Two unequal rooms joined by two doors

The hard box 0 < x < 21, 0 < y < 11 has a thin hard wall at x = 12, open for 0 < y < 1 and 2 < y < 10. Bound the lowest levels of the continuum −∇².

Bounds, including those on the lowest level's shift, are rounded outwards (lower ones down, upper ones up). Gaps, percentages and the shift come from the printed numbers.

Without the wall, the first levels are 562π²/53361 = 0.1039 and 925π²/53361 = 0.1711. With the doors shut, the first is 265π²/17424 = 0.150106. At energy E, the mode sin qy with q = mπ/11 has κ = √(q² − E), and with unit value at the wall and zero at both ends, its slope drops there by D = κ(coth 12κ + coth 9κ).

Weinstein's method lowers the levels by relaxing ψ = 0 on the wall to the single condition ∫gψ dy = 0. Take g = 3 on (1, 1.25), 3 on (1.25, 1.75), 12 on (1.75, 2), 9 on (10, 10.25) and 1 on (10.25, 11), so that G = ∫g sin qy dy = [3 cos(q) + 9 cos(7q/4) − 12 cos(2q) + 9 cos(10q) − 8 cos(41q/4) − cos(11q)]/q. At E = 0.113:

m | κ | D | G | G²/D ≤
1 | 0.1772936i | −0.11475 | 3.0262 | −79.80
2 | 0.46181 | 0.9239 | 2.974 | 9.58
3 | 0.7881 | 1.576 | 6.7986 | 29.33
4 | 1.092 | 2.184 | 2.508 | 2.89
5 | 1.388 | 2.776 | 5.805 | 12.14
6 | 1.6803 | 3.361 | −1.375 | 0.57
7 | 1.9707 | 3.941 | 1.745 | 0.78
8 | 2.260 | 4.520 | −5.211 | 6.01
9 | 2.5483 | 5.097 | −1.419 | 0.40
10 | 2.836 | 5.672 | −5.514 | 5.37

The later terms add at most 10.57, for a total of at most −2.16. A negative total means that the constraint removes the one level below E, so λ₁ ≥ 0.113. From above, let ψ solve −∇²ψ = Eψ in each room. Across the doors it is piecewise linear, with 0 at the ends and 0 at 0.5, 3 at 2.5, 6 at 6 and 2 at 9.5. Its transform is F = [−6 sin(2q) + 36/7 sin(5q/2) + 2 sin(6q) + 20/7 sin(19q/2) − 4 sin(10q)]/q². At E = 0.116:

m | κ | D | F | F²D ≤
1 | 0.18556i | −0.1613 | 26.526 | −113.4
2 | 0.45855 | 0.9174 | −2.843 | 7.5
3 | 0.7862 | 1.572 | −5.058 | 40.3
4 | 1.0904 | 2.181 | −0.915 | 1.9
5 | 1.387 | 2.774 | −1.898 | 10.0
6 | 1.6794 | 3.359 | −0.710 | 1.7
7 | 1.970 | 3.940 | −1.179 | 5.5
8 | 2.2593 | 4.519 | 1.687 | 12.9
9 | 2.5477 | 5.095 | 0.412 | 0.9
10 | 2.8356 | 5.671 | 1.088 | 6.8

The later terms add at most 20.2, for a total of at most −5.7. This has the sign of ∫|∇ψ|² − Eψ², so λ₁ ≤ 0.116. With several functions of each kind the sums become matrices, whose negative eigenvalues count the levels. The first row below starts afresh, with a constant g on each piece of wall and a single hat function in each door, and later rows subdivide these, most finely near the wall's tips.

functions g, ψ | λ₁ | λ₂ | λ₃ | λ₄ | λ₁'s gap/shift | time
2, 2 | 0.1121 to 0.1208 | 0.1728 to 0.1754 | 0.2877 to 0.2939 | 0.372 to 0.395 | 24% | 0.2 s
7, 7 | 0.1132 to 0.1151 | 0.1731 to 0.1737 | 0.2885 to 0.2900 | 0.3740 to 0.3831 | 5.2% | 0.1 s
14, 16 | 0.11350 to 0.11383 | 0.1732 to 0.1733 | 0.2887 to 0.2890 | 0.3744 to 0.3757 | 0.90% | 0.2 s
31, 35 | 0.113583 to 0.113618 | 0.1732 to 0.1733 | 0.2887 to 0.2889 | 0.3746 to 0.3748 | 0.096% | 0.4 s

The shift of λ₁ from the shut room is 0.03648 to 0.03653, and the table divides by the first. That is 79% of what removing the wall would give, with 82% of it open.